Glauber dynamics of the hard-core gas on the three-leg tube

Every site of the three-leg tube (each site has 2 leg bonds and 2 rung bonds) has a particle (●) or none (○). A configuration's weight has a factor 0 per bond with both ends occupied and 2/3 per particle. At rate 1 each site is redrawn given the rest. Bound the generator's least nonzero decay rate Δ, for all large periodic systems whose length is a multiple of 6 cells.

All bounds and ranges are rounded outwards (lower limits down, upper ones up). The percentage width comes from the printed bounds.

Dobrushin's bound. A one-site difference between two coupled copies heals at rate 1. It spreads to a neighbour no faster than its influence, the total variation by which it changes that neighbour's law. So Δ ≥ 1 − Σ influence. Throughout, outside neighbours are treated as independent, even if shared or adjacent, which only adds cases. A site's law, as one neighbour (the partner) changes, with one row for each value of its odds:
other neighbours | odds ●:○ without the partner | P(●) if the partner is ●, ○ | influence
leg bond:
leg ●, rung ●● | 0:1 | 0, 0 | 0
leg ○, rung ○○ | 2:3 | 0, 2/5 | 2/5
rung bond:
leg ●●, rung ● | 0:1 | 0, 0 | 0
leg ○○, rung ○ | 2:3 | 0, 2/5 | 2/5
Here 1 − (2·2/5 + 2·2/5) is −3/5, so it fails.

Pairs. Minus the generator is a sum H of projectors hₓ = 1 − (conditional average over site x), which commute unless adjacent, so H² ≥ H + Σ{h,h′} over bonds. Also {h,h′} ≥ −c(h + h′), with c the two sites' maximal correlation given the rest. The largest distinct values:
bond | their odds without each other | joint weights | c²
leg | 2:3, 2:3 | [[0,2], [2,3]] | 4²/(2·5·2·5) = 4/25
rung | 2:3, 2:3 | [[0,2], [2,3]] | 4²/(2·5·2·5) = 4/25
So the largest c on each bond equals the largest influence, and this gains nothing on Dobrushin.

Clusters. A semidefinite program shares the products in H² among the bonds and the connected sets of k sites, so that each set's Σb{h,h′} + Σah is ≥ 0 for every boundary. Then Δ ≥ 1 − Σa, summed over the sets that contain a site.
k | shapes | boundary cases | Δ ≥ (each a constant) | Δ ≥ (each a depends on the neighbours) | unknowns in the latter | seconds
2 | 2 | 4 | fails (≈ −0.60) | fails (≈ −0.60) | 2 | 0.01
3 | 3 | 19 | fails (≈ −0.047) | fails (≈ −0.047) | 14 | 0.03
4 | 7 | 74 | 0.0539 | 0.0539 | 48 | 0.1
5 | 12 | 298 | 0.165 | 0.165 | 147 | 0.6
Without the positive products of non-neighbours, k = 5 gives none.

Upper bound. Δ ≤ ⟨H²⟩/⟨H⟩ for any test function. Take Σεₓuₓ, with u = 1, 0 on ●, ○ and ε having phases in multiples of π/3 whose differences have mean cosine −1 on leg bonds and −1/2 on rung bonds (averaging over the pattern's symmetric images gives every such bond that mean). With dₓ = hₓuₓ, the ratio is 1 + 2Σ_bonds Re(ε*ε′)⟨dd′⟩/Σ_sites |ε|²⟨d²⟩. Each average lies between its extremes over all boundary conditions of a surrounding patch:
patch | ⟨d²⟩ | ⟨dd′⟩ leg | ⟨dd′⟩ rung | Δ ≤
8 sites (0.02 s) | 0.055 to 0.21 | 0.0089 to 0.0686 | 0.0125 to 0.0686 | 0.856
10 sites (0.02 s) | 0.055 to 0.15 | 0.0089 to 0.0409 | 0.0125 to 0.0522 | 0.798
14 sites (0.04 s) | 0.086 to 0.13 | 0.0089 to 0.0201 | 0.0153 to 0.0287 | 0.746
20 sites (0.8 s) | 0.107 to 0.119 | 0.0165 to 0.0201 | 0.0236 to 0.0274 | 0.525
Per cell, the last is 1 + (−6·0.0165 − 3·0.0236)/(3·0.119). So 0.165 ≤ Δ ≤ 0.525, a width of 69% of the upper bound.